The one-dimensional soft-Coulomb model of [H–He–He–H]³⁺

Three electrons on a continuous line repel by w(r) = 1/√(r² + 1), in atomic units. Fixed nuclei of charges 1, 2, 2 and 1 at x = −4, 0, 2 and 4 attract each with v(x) = −1/√((x + 4)² + 1) − 2/√(x² + 1) − 2/√((x − 2)² + 1) − 1/√((x − 4)² + 1). E is the lowest doublet, and E′ the lowest quartet. Nuclear repulsion is not included.

Bounds, including those on v and orbital energies, are rounded outwards (lower ones down, upper ones up). Gaps come from the printed numbers.

Cutting the line at ±11 with Neumann conditions can only lower E, and v ≥ −0.610 outside. With one, two or three electrons out there, their repulsion dropped and the rest bounded as below, the energy is at least −5.724 − 0.610 = −6.334, −3.198 − 2 × 0.610 = −4.418 or −3 × 0.610 = −1.830. So a lower bound for |x| < 11 holds on the whole line, up to −6.334.

At the nuclei, v(−4) = −1 − 2/√17 − 2/√37 − 1/√65 = −1.938, v(0) = −1/√17 − 2 − 2/√5 − 1/√17 = −3.379, v(2) = −1/√37 − 2/√5 − 2 − 1/√5 = −3.506 and v(4) = −1/√65 − 2/√17 − 2/√5 − 1 = −2.504. Inside the cuts, orbitals 1 to 5 have energies of at least −3.198, −2.666, −2.121, −1.771, −1.532. Dropping w gives E ≥ −2 × 3.198 − 2.666 = −9.062.

A preliminary trial state gives E ≤ −7.39. Bazley's inequality w ≥ P[P(w + c)⁻¹P]⁻¹P − c holds for any projection P and shift c > 0. If P keeps the orbital products with energy under the cutoff −7.39 + 3c, all others stay at or above −7.39, and a finite matrix gives the bound. Projected singly, the pairs in the orbitals (1,1,2), even or odd under exchange, would trade means for harmonic means:
pair | number | ⟨w⟩ | 1/⟨1/(w + 0.2)⟩ − 0.2
(1,1) even | 1 | 0.713 | 0.656
(1,2) odd | 1.5 | 0.594 − 0.131 ≈ 0.463 | 0.428
(1,2) even | 0.5 | 0.594 + 0.131 ≈ 0.725 | 0.667
First order is about −9.062 + 0.713 + 1.5 × 0.463 + 0.5 × 0.725 ≈ −7.292. The cutoff −6.79 keeps 30 doublets and gives −7.410. The best trial state's main configurations in the first eight orbitals have these uncertified weights.
orbitals | energy | in that matrix's lowest state | in the best trial state
(1,1,2) | −2 × 3.198 − 2.666 = −9.062 | 0.8915 | 0.8840
(1,2,3) | −3.198 − 2.666 − 2.121 = −7.985 | 0.0563 | 0.0595
(1,1,4) | −2 × 3.198 − 1.771 = −8.167 | 0.0419 | 0.0441
(1,1,5) | −2 × 3.198 − 1.532 = −7.928 | 0.0044 | 0.0048
(1,1,3) | −2 × 3.198 − 2.121 = −8.517 | 0.0035 | 0.0037
(2,2,4) | −2 × 2.666 − 1.771 = −7.103 | 0.0006 | 0.0008
(2,3,3) | −2.666 − 2 × 2.121 = −6.908 | 0.0004 | 0.0005
all others | – | 0.0014 | 0.0026

Rayleigh–Ritz with walls at ±11 gives upper bounds, and gaps are relative to w's effect, 1.66.
c | cutoff | Neumann states | lower | upper | gap | time
0.2 | −6.79 | 30 | −7.410 | −7.397 | 0.78% | 70 ms
0.5 | −5.89 | 79 | −7.4037 | −7.3992 | 0.27% | 0.10 s
1 | −4.39 | 275 | −7.4013 | −7.4001 | 0.072% | 0.19 s
2 | −1.39 | 1367 | −7.40057 | −7.40040 | 0.010% | 2.2 s
So −7.40057 ≤ E ≤ −7.40040. Removing electrons in turn (the least spin is lowest, by Lieb–Mattis) leaves [H–He–He–H]⁴⁺ in [−5.72348, −5.72347], costing 1.67692 to 1.67710, then [H–He–He–H]⁵⁺ in [−3.19783, −3.19782], costing 2.52564 to 2.52566.

The same method encloses the other state.
state | bound without w (inside the cuts) | main orbitals and weight | lower | upper | minus E
lowest quartet | −7.985 | (1,2,3), 82% | −6.785779 | −6.785746 | [0.614621, 0.614824]

Moving the four nuclei gives:
spacings | nuclear repulsion | that plus E | E′ − E
3, 1, 1 | 6.4507 | [−2.42833, −2.42759] | [1.04213, 1.04314]
3.5, 1.5, 1.5 | 5.0544 | [−3.03192, −3.03139] | [0.79947, 0.80021]
4, 2, 2 | 6w(2) + 4w(4) + 2w(6) + w(8) = 4.106257 | [−3.29432, −3.29414] | [0.614621, 0.614824]
4.5, 2.5, 2.5 | 3.4420 | [−3.39316, −3.39224] | [0.46489, 0.46609]
5.5, 3.5, 3.5 | 2.5895 | [−3.4401, −3.4384] | [0.29179, 0.29392]
The total falls at each step outwards.